An exciton in one subband of a thick well

The attraction v is the mean of 1/√(r² + z²) over a Gaussian separation z with standard deviation w = 0.25. In excitonic units the relative motion in the continuum plane has H = −½∇² + V, with V = −v. Enclose E, the third level with angular momentum m = 1.

Bounds are rounded outwards (lower ones down, upper ones up), and coefficients so as to lower each tangent and raise the parabola. Gaps and percentages come from the printed numbers.

On radial functions, with measure r dr, H = −½(d²/dr² + (1/r)d/dr) + 0.5/r² + V. Near 0, v ≈ 3.192 ln(0.5298/r), and far out v ≈ 1/r − 0.03125/r³. Since V ≥ −1/r, the Coulomb level with two nodes, n = 7/2, gives E ≥ −1²/(2·3.5²) = −2/49. V is convex in 1/r, so it lies above its tangent at r = 12, −0.00004 − 0.9994/r. Hence E ≥ −0.00004 − 0.9994²/(2·3.5²) ≥ −0.04081. V is concave in r², so it lies below the parabola −0.04053 + 0.000009871r² that touches at r = 37. Its frequency is ω = √0.000019742, so E ≤ −0.04053 + 6ω ≤ −0.01387.

Some values, each from the unrounded v:
r | r·v | V | tangent | parabola
0.5 | 0.913 | −1.83 | −2.00 | −0.0405
2 | 0.992 | −0.496 | −0.500 | −0.0405
5 | 0.999 | −0.200 | −0.200 | −0.0403
9 | 1.00 | −0.111 | −0.111 | −0.0397
10 | 1.00 | −0.100 | −0.100 | −0.0395
20 | 1.00 | −0.0500 | −0.0500 | −0.0366
30 | 1.00 | −0.0333 | −0.0334 | −0.0316
50 | 1.00 | −0.0200 | −0.0200 | −0.0159
90 | 1.00 | −0.0111 | −0.0111 | 0.0394

Temple's E ≥ ⟨H⟩ − variance/(ρ − ⟨H⟩) needs a floor ρ under all but three levels of m = 1. The tangent at r = 20, with n = 9/2, gives −0.00001 − 0.9998²/(2·4.5²) ≥ −0.0247. That is used as ρ.

Lehmann's and Ritz's bounds from r (1 + αr)exp(−αr), with a geometric sequence of α chosen afresh in each row. The moments (uncertified) are Ritz's, and the variance is that of the mixture with the highest Temple bound. Gaps are relative to the binding at the best upper bound.
functions | first α | ratio | ⟨r⟩ | ⟨v⟩ | variance | lower | upper | gap/binding | seconds, given the α
3 | 0.15 | 2 | 24.4 | 0.0522 | 1.2e-4 | −0.048 | −0.036 | 0.30 | 0.1
4 | 0.2 | 1.2 | 19.9 | 0.0631 | 6.5e-5 | −0.0414 | −0.0373 | 0.10 | 0.02
5 | 0.2 | 1.2 | 18.7 | 0.0733 | 6.0e-5 | −0.0410 | −0.0389 | 0.052 | 0.02
7 | 0.2 | 1.2 | 18.3 | 0.0785 | 5.8e-5 | −0.04083 | −0.04004 | 0.020 | 0.03
10 | 0.1 | 1.5 | 18.2 | 0.0798 | 2.0e-5 | −0.04039 | −0.04027 | 0.0030 | 0.04
14 | 0.1 | 1.5 | 18.2 | 0.0797 | 3.1e-7 | −0.0402813 | −0.0402793 | 5.0e-5 | 0.05
19 | 0.2 | 1.3 | 18.2 | 0.0797 | 3.5e-8 | −0.04027978 | −0.04027959 | 4.7e-6 | 0.06

So −0.04027978 ≤ E ≤ −0.04027959. Half of the variance comes from r < 5.0 with three functions, and from r < 35 with 19. Relative to the binding energy, the earlier lower bounds fall short of the best upper one by 1.3% (Coulomb) and 1.3% (tangent).

Some low levels:
m, level | tangent | parabola | lower | upper
0, 1 | −1.434 | −0.474 | −1.069287 | −1.069266
1, 1 | −0.2197 | −0.1244 | −0.215170 | −0.215155
0, 2 | −0.2197 | −0.0554 | −0.178058 | −0.177982
2, 1 | −0.08 | −0.0554 | −0.079745 | −0.079743
1, 2 | −0.08 | −0.0311 | −0.078519 | −0.078516
0, 3 | −0.08 | −0.01998 | −0.069961 | −0.069886
So 2p lies at least 0.037 below 2s, with which 1/r makes it degenerate. The first two s levels' upper bounds give binding energies in the ratio 6.0, against 9 for 1/r.